An off-centre donor in a parabolic dot

The confinement has ω_x = 1, ω_y = 1 and ω_z = 1. In effective atomic units and without spin, H = ½p² + ½x² + ½y² + ½(z − 1)² − 1/r. Enclose E, the lowest level with L_z = m = 2, in the 3D continuum.

Bounds, including intermediate ones, are rounded outwards (lower ones down, upper ones up). Gaps and percentages come from the printed numbers.

Expanded, H = H₀ − 1/r with H₀ = ½p² + ½ρ² + ½z² − z + 0.5, where ρ² = x² + y². Its transverse frequency is 1. Its spectrum in the sector starts at E₀ = 3·1 + 0.5·1 = 3.5.

Dropping the harmonic terms leaves the Coulomb level n = 3, so E ≥ −1/18. The tangent ½ρ² ≥ 1.9228 − 1.84875/ρ² turns |m| = 2 into 0.55 and n into 1.55, so dropping the well in z, E ≥ 1.7146. Giving 0.085p² to the attraction puts its level n = 3 at −(1/18)/0.17. Then H₀ − 0.085p² starts at 3.5·√0.83 ≥ 3.1886. Together, E ≥ 2.8618. From above, the trial function r² e^(−λr) with nℓ = 3d has ⟨H⟩ = 0.5λ² − (1/3)λ + 0.5 + 7/λ², and λ = 2 gives E ≤ 3.5834.

To prove E ≥ ε, show that H − ε has no negative eigenvalue. For a share t of the kinetic energy, write H − ε = [t(p² + λ²)/2 − 1/r] + W. The bracket is diagonal in the Sturmians, which are Coulomb functions with the common exponent λ and ⟨1/r⟩ = 1. Its entries are tλn − 1, with n = radial nodes + ℓ + 1, so only the first few are negative. If W ≥ 0, then W ≥ WP(PWP)⁻¹PW for any projector P (Aronszajn), and with P on a few Sturmians that leaves a finite matrix. For one function φ, with w = ⟨s, Wφ⟩ on each Sturmian s, the determinant changes sign, so that one negative eigenvalue is lifted, if ⟨φ, Wφ⟩ + Σw²/(tλn − 1) < 0. Sturmians left out of a table have w = 0.

Take t = 0.136, λ = 2.2 and ε = 2.924. Then H₀ − 0.068p² starts at 3.5·√0.864 ≥ 3.2533. That is at least ε + tλ²/2 = 3.25312, so W ≥ 0. For the single Sturmian φ with nℓ = 3d,
  Wφ = [5.7024/r − 4.844 + ½ρ² + ½z² − z]φ.
The table has each operator's element between s and φ at λ = 1. By scaling, w is their sum with the weights −4.844/2.2 ≈ −2.2018, 0.5/2.2³ ≈ 0.046957, 0.5/2.2³ ≈ 0.046957 and −1/2.2² ≈ −0.20661, plus 5.7024 for s = φ.
s (nℓ) | overlap | ρ² | z² | z | w | tλn − 1 | w²/(tλn − 1)
3d | 3 | 36 | 6 | 0 | 1.069 | −0.1024 | −11.16
4d | −√6/2 | −18√6 | −3√6 | 0 | 0.2812 | 0.1968 | 0.4018
4f | 0 | 0 | 0 | 2√6 | −1.012 | 0.1968 | 5.204
5d | 0 | 36√21/7 | 6√21/7 | 0 | 1.291 | 0.496 | 3.360
5f | 0 | 0 | 0 | −√3 | 0.3579 | 0.496 | 0.2583
5g | 0 | −30√7/7 | 30√7/7 | 0 | 0 | 0.496 | 0
6d | 0 | −9√14/7 | −3√14/14 | 0 | −0.2635 | 0.7952 | 0.08731
6g | 0 | 3√70/7 | −3√70/7 | 0 | 0 | 0.7952 | 0
The last column and ⟨φ, Wφ⟩ = 1.069 add up to −0.78 < 0. That lifts the bracket's only negative entry, so E ≥ 2.924.

Now P takes all Sturmians with n ≤ N. The upper bound is Rayleigh–Ritz's in the same shells, with its own λ, and both are checked in interval arithmetic.
N | functions | λ | t | lower | upper | gap/binding | seconds, given λ
3 | 1 | 2.3 | 0.1281 | 2.929 | 3.59 | 1.2 | 0.02
4 | 3 | 2.9 | 0.0931 | 2.941 | 3.18 | 0.44 | 0.02
5 | 6 | 2.4 | 0.1176 | 2.9490 | 3.031 | 0.15 | 0.03
7 | 15 | 3 | 0.08681 | 2.95393 | 2.9619 | 0.015 | 0.03
9 | 28 | 3 | 0.08668 | 2.95481 | 2.95551 | 0.0013 | 0.04
12 | 55 | 3 | 0.08666 | 2.954893 | 2.9549238 | 5.7e-5 | 0.08
16 | 105 | 5 | 0.0382 | 2.9549148 | 2.95491593 | 2.1e-6 | 0.1
22 | 210 | 5 | 0.038 | 2.95491589717 | 2.95491589734 | 3.1e-10 | 0.1
The binding energy obeys 0.54508410266 ≤ E₀ − E ≤ 0.54508410283, and relative gaps use its lower end. The earlier lower bounds fall short of the best upper one by 552% (free atom), 228% (tangent), 17% (shared kinetic energy) and 5.7% (one-function projection). For a host like GaAs (mass 0.067, permittivity 12.5) the energy unit is 11.7 meV, so this level lies about 6.38 meV below E₀.

Keeping only the lowest angular momenta, at N = 12 and the same λ, with t searched afresh:
max ℓ | its weight in ψ at N = 22 (uncertified) | lower | upper
2 | 0.6758 | 2.923 | 3.39
3 | 0.2699 | 2.9520 | 3.047
4 | 0.0484 | 2.9546 | 2.970
5 | 0.0054 | 2.95487 | 2.9566
6 | 4.3e-4 | 2.954890 | 2.95506

The best Ritz function's moments (uncertified), with the first trial's in brackets, are ⟨1/r⟩ ≈ 0.563 (0.667), ⟨ρ²⟩ ≈ 2.80 (3.00), ⟨z²⟩ ≈ 1.24 (0.500) and ⟨z⟩ ≈ 0.872 (0).

Other levels, bounded the same way:
sector | level | lower | upper | level − E ≥ | ≤
m = 0 | 1 | 0.45224 | 0.45235 | −2.50268 | −2.50256
m = 1 | 1 | 1.83064 | 1.83065 | −1.12428 | −1.12426

Varying a factor on the confining frequencies:
factor | E₀ | binding at least | at most
0.3 | 1.05 | 0.33366 | 0.33367
0.7 | 2.45 | 0.47571 | 0.47572
1 | 3.5 | 0.54508 | 0.54509
1.4 | 4.9 | 0.61295 | 0.61296